Weighted clusters for a compass-type model on the J₁–J₂–J₃ triangular lattice, K = (1, 1, 0.5)

Spins 1/2 with Pauli matrices σ = (X, Y, Z) sit on the infinite J₁–J₂–J₃ triangular lattice. Its 2D cell has one site (A), and A(1,0) is A shifted by (1,0) cells. Each cell's nine bonds form three symmetry classes:
class 1, K₁ = 1: x-bonds A–A(1,0), A–A(0,1), A–A(1,−1) (first neighbours, making a connected net)
class 2, K₂ = 1: y-bonds A–A(1,1), A–A(2,−1), A–A(1,−2) (second neighbours, making separate nets)
class 3, K₃ = 0.5: y-bonds A–A(2,0), A–A(0,2), A–A(2,−2) (third neighbours, making separate nets)
H = Σ K σᵞᵢσᵞⱼ counts each bond once. Here γ is the bond's own axis. Bound the ground-state energy per site, e.

Bounds are rounded outwards (lower ones down, upper ones up). Unless stated otherwise, gaps and percentages come from the printed numbers.

Let k₁, k₂, k₃ be the means of ⟨σᵞσᵞ⟩ over each class. Then e = 3k₁ + 3k₂ + 1.5 k₃. A site's half of its bonds splits by axis into anticommuting sums, with norms (3, 4.5) at A. Their squares add, so e ≥ −√(3² + 4.5²) ≥ −5.4084.

Any state bounds e from above. These repeat a unit along the given cell vectors, perhaps with commuting or disjoint gates on top, so that interval arithmetic can evaluate them on the infinite lattice.
optimized unit | repeated by | e ≤
six unentangled spins | (3,−3) (1,1) | −1.6333
six spins with 54 commuting gates exp(−iθSᶻSᶻ), one a bond, in local axes | (3,−3) (1,1) | −1.7653
one 16-site and one 2-site cluster | (3,0) (3,−6) | −1.7144
one 16-site and one 2-site cluster joined by four 4-site and one 2-site gate | (3,0) (3,−6) | −1.7471

For Anderson's cluster bound, spread one cell's total couplings, 3 for k₁, 3 for k₂ and 1.5 for k₃, over the matching terms in a cluster, to make an operator W. Averaged over its symmetry copies, ⟨W⟩ = e in the ground state, so e ≥ λ for its lowest eigenvalue λ. The weights can be tuned, and other terms added with weights that cancel over equivalent places, since neither changes that average. These are six of 50 clusters tried with tuned weights, each the best trade-off of bound and simplicity in its size range, except III, picked as a weaker contrast:
I, A with four of its 18 neighbours: A, A(−1,0), A(1,0), A(0,−1), A(−1,1)
II, a 5-site simplex with two of its 28 neighbours: A, A(1,0), A(−1,0), A(0,−1), A(1,−1), A(0,−2), A(2,−2)
III, A with six of its 18 neighbours: A, A(1,0), A(−1,0), A(0,1), A(0,−1), A(1,−1), A(−1,1)
IV, a 5-site simplex with four of its 28 neighbours: A, A(1,0), A(−1,0), A(0,−1), A(1,−1), A(0,1), A(−1,1), A(0,−2), A(2,−2)
V, A with ten of its 18 neighbours: A, A(−1,0), A(1,0), A(0,−1), A(−1,1), A(0,1), A(1,−1), A(−1,−1), A(−2,1), A(1,−2), A(−1,2)
VI, a tetrahedron with ten of its 26 neighbours: A, A(1,0), A(0,1), A(1,1), A(2,−1), A(−1,2), A(2,0), A(1,−1), A(−1,1), A(0,2), A(−1,0), A(0,−1), A(2,1), A(1,2)

The table has certified lower bounds on e, with the number of free weights in brackets. The gap is from a row's best bound to the best trial state's energy, relative to that energy's magnitude, 1.7653.
cluster | sites | bonds by class | equal weights | tuned weights | added pair terms | added four-site terms | gap | seconds
I | 5 | 6+3+1 | −3.4743 | −3.0472 (4) | −2.6945 (12) | −2.6635 (21) | 51% | 0.1
II | 7 | 9+6+4 | −2.6159 | −2.3037 (8) | −2.2528 (24) | −2.1642 (165) | 23% | 1
III | 7 | 12+6+3 | −2.8593 | −2.8373 (1) | −2.1725 (3) | −2.1681 (6) | 23% | 0.4
IV | 9 | 14+10+6 | −2.6589 | −2.2215 (14) | −2.0999 (45) | not run | 19% | 3
V | 11 | 20+13+11 | −2.2972 | −2.0963 (22) | −2.0303 (75) | not run | 15% | 13
VI | 14 | 29+19+16 | −2.4108 | −2.0217 (17) | −1.9559 (66) | not run | 11% | 71
On VI, tuned weights close 60% of the gap from −2.4108 and added pair terms 10%.

Number the sites of IV from 1 to 9. Each row's terms share its weight evenly.
for | terms | equal weight | mean in a ground state of that W | tuned weight
k₁ | 1–2, 1–3 | 3/7 | −0.130 | 0.678
k₁ | 1–4, 1–5 | 3/7 | −0.091 | 0.765
k₁ | 1–6, 1–7 | 3/7 | −0.145 | 0.428
k₁ | 2–5, 3–4 | 3/7 | −0.459 | 0.363
k₁ | 2–6, 3–7 | 3/7 | −0.331 | 0.335
k₁ | 4–5 | 3/14 | −0.350 | 0.288
k₁ | 4–8, 5–9 | 3/7 | −0.400 | 0.041
k₁ | 6–7 | 3/14 | −0.307 | 0.102
k₂ | 2–4, 3–5 | 0.6 | 0.401 | 0.966
k₂ | 2–7, 3–6 | 0.6 | −0.517 | 0.595
k₂ | 2–9, 3–8 | 0.6 | −0.796 | 0.408
k₂ | 4–7, 5–6 | 0.6 | −0.743 | 0.573
k₂ | 4–9, 5–8 | 0.6 | −0.503 | 0.458
k₃ | 1–8, 1–9 | 0.5 | −0.539 | 0.951
k₃ | 2–3 | 0.25 | 0.060 | 0.058
k₃ | 4–6, 5–7 | 0.5 | −0.691 | 0.078
k₃ | 8–9 | 0.25 | 0.172 | 0.413
Equal weights let k₂ be −0.796 on 2–9 but 0.401 on the equivalent 2–4. Tuning gives these two terms the weights 0.20 and 0.48, and both means become −0.291 in a mixture of the tuned W's lowest states. With these rounded weights, interval Cholesky factorization proves W ≥ −2.2215, so e ≥ −2.2215.

That optimum still tells apart operators that the lattice makes equivalent. Added terms equalize the sets (a), (b) and (c) in turn, each the best of up to four tried, using 18 of the 31 further free weights.
set | added terms | mean just before its turn | weight
(a) | Y₁Y₂, Y₁Y₃ | 0.107 | −0.62
(a) | Y₁Y₅, Y₁Y₄ | 0.134 | −0.64
(a) | Y₁Y₆, Y₁Y₇ | −0.163 | −0.62
(a) | Y₃Y₄, Y₂Y₅ | 0.148 | 0.64
(a) | Y₃Y₇, Y₂Y₆ | 0.096 | 0.69
(a) | Y₄Y₅ | 0.086 | 0.28
(a) | Y₅Y₉, Y₄Y₈ | 0.055 | −0.06
(a) | Y₆Y₇ | 0.239 | 0.33
(b) | Z₁Z₂, Z₁Z₃ | 0.086 | 0.14
(b) | Z₁Z₅, Z₁Z₄ | 0.079 | 0.15
(b) | Z₁Z₆, Z₁Z₇ | 0.159 | 0.14
(b) | Z₃Z₄, Z₂Z₅ | −0.040 | −0.15
(b) | Z₃Z₇, Z₂Z₆ | −0.081 | −0.17
(b) | Z₄Z₅ | −0.008 | −0.05
(b) | Z₅Z₉, Z₄Z₈ | 0.111 | 0.02
(b) | Z₆Z₇ | −0.124 | −0.08
(c) | X₃X₅, X₂X₄ | 0.663 | 0.08
(c) | X₃X₆, X₂X₇ | 0.655 | 0.05
(c) | X₂X₉, X₃X₈ | 0.189 | −0.08
(c) | X₅X₆, X₄X₇ | 0.659 | 0.05
(c) | X₄X₉, X₅X₈ | 0.184 | −0.1
The 17 earlier weights are now 0.65, 0.67, 0.54, 0.37, 0.37, 0.17, 0.09, 0.14, 1.03, 0.87, 0.12, 0.86, 0.12, 0.39, 0.35, 0.64, 0.12. With this rounding, W ≥ −2.1132, so e ≥ −2.1132, a gain of 0.1083. With unrounded weights, the three steps bring 24%, 46% and 30% of the gain. The table's −2.0999 comes from a separate certificate, with all 45 free weights tuned to seven decimals.

The best lower bound is the table's entry for VI with added pair terms, whose certificate isn't printed. So −1.9559 ≤ e ≤ −1.7653, which is 0.1320 to 0.3226 below the unentangled state's −1.6333.
uncertified mean | optimum of cluster VI | best trial state | difference × coefficient in e
k₁ | −0.2500 | −0.2305 | 0.0585
k₂ | −0.2624 | −0.2190 | 0.1302
k₃ | −0.2791 | −0.2779 | 0.0018
The last column adds up to 0.1905, which differs from cluster VI's gap of 0.1906 owing to rounding.

Retuning cluster V, without added terms, at other values of K₂ gives these bounds, beside its uncertified means:
K₂ | e ≥ | k₁ | k₂ | k₃
0.25 | −1.5034 | −0.30 | −0.21 | −0.29
0.5 | −1.6815 | −0.29 | −0.26 | −0.29
0.75 | −1.8823 | −0.27 | −0.28 | −0.29
1.25 | −2.3189 | −0.25 | −0.30 | −0.30
1.5 | −2.5475 | −0.24 | −0.31 | −0.30
2 | −3.0164 | −0.22 | −0.32 | −0.30
Used as a trial state at another K₂, the original ground state has energy e + (3k₂)(K₂ − 1), which can't be below that row's bound. Since e ≤ −1.7653, K₂ = 2 gives k₂ ≥ (−3.0164 + 1.7653)/3 ≥ −0.418 and K₂ = 0.25 gives k₂ ≤ (−1.5034 + 1.7653)/(−2.25) ≤ −0.116.